Onsager's lower bound for Fl⁶⁺

The flerovium ion Fl⁶⁺ has 108 electrons and a fixed nucleus, with H = Σᵢ(−½∇ᵢ² − 114/rᵢ) + W (continuum, nonrelativistic, atomic units), where W sums 1/rᵢⱼ over 5778 pairs. Bound its lowest energy E by replacing W with a one-electron potential.

Bounds are rounded outwards (lower ones down, upper ones up). Gaps and percentages come from the printed numbers.

The Hartree–Fock determinant [Rn] 5f¹⁴ 6d⁸ ³F gives E ≤ −42683. Its repulsion, 15480, is a spherical Hartree energy of 16090 less X = 610 for exchange and self-interaction. Dropping W leaves hydrogenic shells with 2, 8, 18, 32 and 48 electrons, so E ≥ −114²(2/2 + 8/8 + 18/18 + 32/32 + 48/50) ≥ −64461.

Smear each electron into a unit cloud ∝ exp(−|x − xᵢ|²/s²). By Newton's theorem two clouds repel by at most 1/rᵢⱼ, and the 108 clouds minus any screening charge σ have positive Coulomb energy, a square that we drop. If σ is a sum of Gaussians with charges q and radii a,

W ≥ Σᵢu(rᵢ) − D,  u(r) = Σq erf(r/√(a² + s²))/r − 1/(√(2π)s),  D = ΣΣqq′/√(π(a² + a′²)).

The electrons are now independent, so E is at least the sum of the 108 lowest levels of −½∇² − 114/r + u, less D. One Gaussian, with q = 81.5, a = 0.19 and s = 0.048, makes u = 81.5 erf(r/√0.038404)/r − 1/(0.048√(2π)) and D = 81.5²/(0.19√(2π)) ≤ 13946.71. Sturm counts bound the levels from below, per electron: 1s² −6037.99, 2s² −1176.29, 2p⁶ −1172.72, 3s² −319.10, 3p⁶ −312.42, 3d¹⁰ −298.35, 4s² −98.61, 4p⁶ −92.35, 4d¹⁰ −78.80, 4f¹⁴ −55.17, 5s² −51.56, 5p⁶ −48.90, 5d¹⁰ −43.62, 5f¹⁴ −35.94, 6s² −34.23, 6p⁶ −32.92, 6d⁸ −30.34, so E ≥ −31117.38 − 13946.71 ≥ −45065.

Mean radii run from 0.013 to 1.4, so let each electron take, at each r, the allowed s that makes u largest. Each row refits the parameters (the first four rows start from the later ones), and its gap is measured from −42683.

Gaussians in σ | total charge | allowed widths | E ≥ | gap | gap/X | seconds
1 | 81.5 | 0.048 | −45065 | 2382 | 3.90 | 0.6
6 | 107.69 | 0.038 | −44042 | 1359 | 2.23 | 0.8
6 | 107.8 | 0.022, 0.082 | −43544 | 861 | 1.41 | 0.8
5 | 108 | 0.017, 0.045, 0.14 | −43409 | 726 | 1.19 | 1
1 | 80.4 | all | −44644 | 1961 | 3.21 | 0.4
2 | 98 | all | −43487 | 804 | 1.32 | 0.5
3 | 104.3 | all | −43308 | 625 | 1.02 | 1
4 | 105.8 | all | −43284 | 601 | 0.985 | 2
5 | 107.7 | all | −43279 | 596 | 0.977 | 2
6 | 107.8 | all | −43278 | 595 | 0.975 | 2

Of the first row's gap, more Gaussians alone remove 43%, free widths alone 18%, and both 75%.

With the single width 0.038, (q, a) = (4.8, 0.043), (0.49, 0.064), (11.7, 0.075), (32.6, 0.17), (36, 0.45), (22.1, 1) gives D ≤ 15349.37 and, per electron, the lower bounds 1s² −5928.08, 2s² −1100.68, 2p⁶ −1087.95, 3s² −301.90, 3p⁶ −290.40, 3d¹⁰ −264.44, 4s² −93.42, 4p⁶ −87.03, 4d¹⁰ −73.65, 4f¹⁴ −53.30, 5s² −32.10, 5p⁶ −29.21, 5d¹⁰ −23.56, 5f¹⁴ −16.08, 6s² −15.71, 6p⁶ −14.73, 6d⁸ −13.11, so E ≥ −28692.40 − 15349.37 ≥ −44042.

The last row's (q, a) = (1.5, 0.012), (5.9, 0.035), (14.3, 0.086), (30.3, 0.19), (34.6, 0.46), (21.2, 0.99) gives D ≤ 15995.69 (the unrounded sum of self-energies near 74.8, 397, 949, 1928, 1038, 181 and cross terms near 270, 279, 269, 127, 36.2, 1025, 1044, 499, 142, 2344, 1193, 344, 2377, 719, 758). At a few radii, with one term for each Gaussian and the smeared electron's self-energy last, adding the terms as rounded:

r | best s | u(r) | screened charge 114 − ru
0.01 | 0.0095 | 97 + 179 + 186 + 180 + 85 + 24 − 42 = 709 | 106.9
0.03 | 0.015 | 49 + 145 + 178 + 178 + 85 + 24 − 27 = 632 | 95.0
0.1 | 0.033 | 15.0 + 58.8 + 125.2 + 162.6 + 83.3 + 24.1 − 12.1 = 456.9 | 68.3
0.3 | 0.081 | 5.0 + 19.7 + 47.7 + 97.0 + 73.4 + 23.4 − 4.9 = 261.3 | 35.6
1 | 0.29 | 1.50 + 5.90 + 14.30 + 30.30 + 34.28 + 17.59 − 1.38 = 102.49 | 11.5
3 | 1.2 | 0.50 + 1.97 + 4.76 + 10.10 + 11.52 + 7.02 − 0.33 = 35.54 | 7.4

Its lowest levels, beside those of the bare nucleus:

subshell | electrons | −114²/2n² | level ≥ | running sum
1s | 2 | −6498 | −5803.55 | −11607.10
2s | 2 | −1625 | −1060.77 | −13728.64
2p | 6 | −1625 | −1035.90 | −19944.04
3s | 2 | −722 | −292.23 | −20528.50
3p | 6 | −722 | −278.95 | −22202.20
3d | 10 | −722 | −253.45 | −24736.70
4s | 2 | −406 | −86.65 | −24910.00
4p | 6 | −406 | −79.95 | −25389.70
4d | 10 | −406 | −67.12 | −26060.90
4f | 14 | −406 | −48.93 | −26745.92
5s | 2 | −260 | −24.50 | −26794.92
5p | 6 | −260 | −21.48 | −26923.80
5d | 10 | −260 | −15.88 | −27082.60
5f | 14 | −260 | −8.56 | −27202.44
6s | 2 | −181 | −6.85 | −27216.14
6p | 6 | −181 | −5.75 | −27250.64
6d | 8 | −181 | −3.90 | −27281.84

So E ≥ −27281.84 − 15995.69 ≥ −43278, and the gap of 595 is 1.4% of the upper bound's size and 3.8% of the repulsion. Deleting each Gaussian in turn, without refitting, costs 75, 533, 1587, 3313, 1579 and 212.

Evaluating each step in the determinant splits the gap (uncertified):

source | first row | last row
smearing | 877 | 258
square: clouds about their spherical mean | 522 | 331
square: that mean minus σ | 846 | 2
the rest: orbital relaxation, mesh and rounding | 137 | 4

The hole energy, u minus the potential of σ, stands in for exchange. Per electron:

orbital | ⟨r⟩ | s there | exchange | hole energy | ratio
1s | 0.013 | 0.010 | −40.4 | −61.6 | 1.5
2s | 0.055 | 0.022 | −17.2 | −29.8 | 1.7
2p | 0.046 | 0.020 | −17.2 | −33.0 | 1.9
3s | 0.13 | 0.040 | −9.19 | −16.6 | 1.8
3p | 0.13 | 0.040 | −9.07 | −17.5 | 1.9
3d | 0.11 | 0.035 | −8.97 | −18.5 | 2.1
4s | 0.28 | 0.075 | −5.08 | −9.31 | 1.8
4p | 0.27 | 0.073 | −4.93 | −9.52 | 1.9
4d | 0.26 | 0.070 | −4.68 | −9.70 | 2.1
4f | 0.24 | 0.065 | −4.34 | −9.89 | 2.3
5s | 0.54 | 0.14 | −2.73 | −5.01 | 1.8
5p | 0.55 | 0.15 | −2.57 | −4.95 | 1.9
5d | 0.58 | 0.15 | −2.27 | −4.72 | 2.1
5f | 0.64 | 0.17 | −1.74 | −4.20 | 2.4
6s | 1.1 | 0.32 | −1.09 | −2.24 | 2.1
6p | 1.2 | 0.36 | −0.963 | −2.09 | 2.2
6d | 1.4 | 0.44 | −0.718 | −1.72 | 2.4

Summed over the determinant's electrons, hole energies overshoot exchange by 42, 120, 161, 164, 78 and 17 in shells n = 1, 2, 3, 4, 5 and 6. The gap is 170 times the 6d orbital's binding energy, 3.51, far too coarse for ionization energies.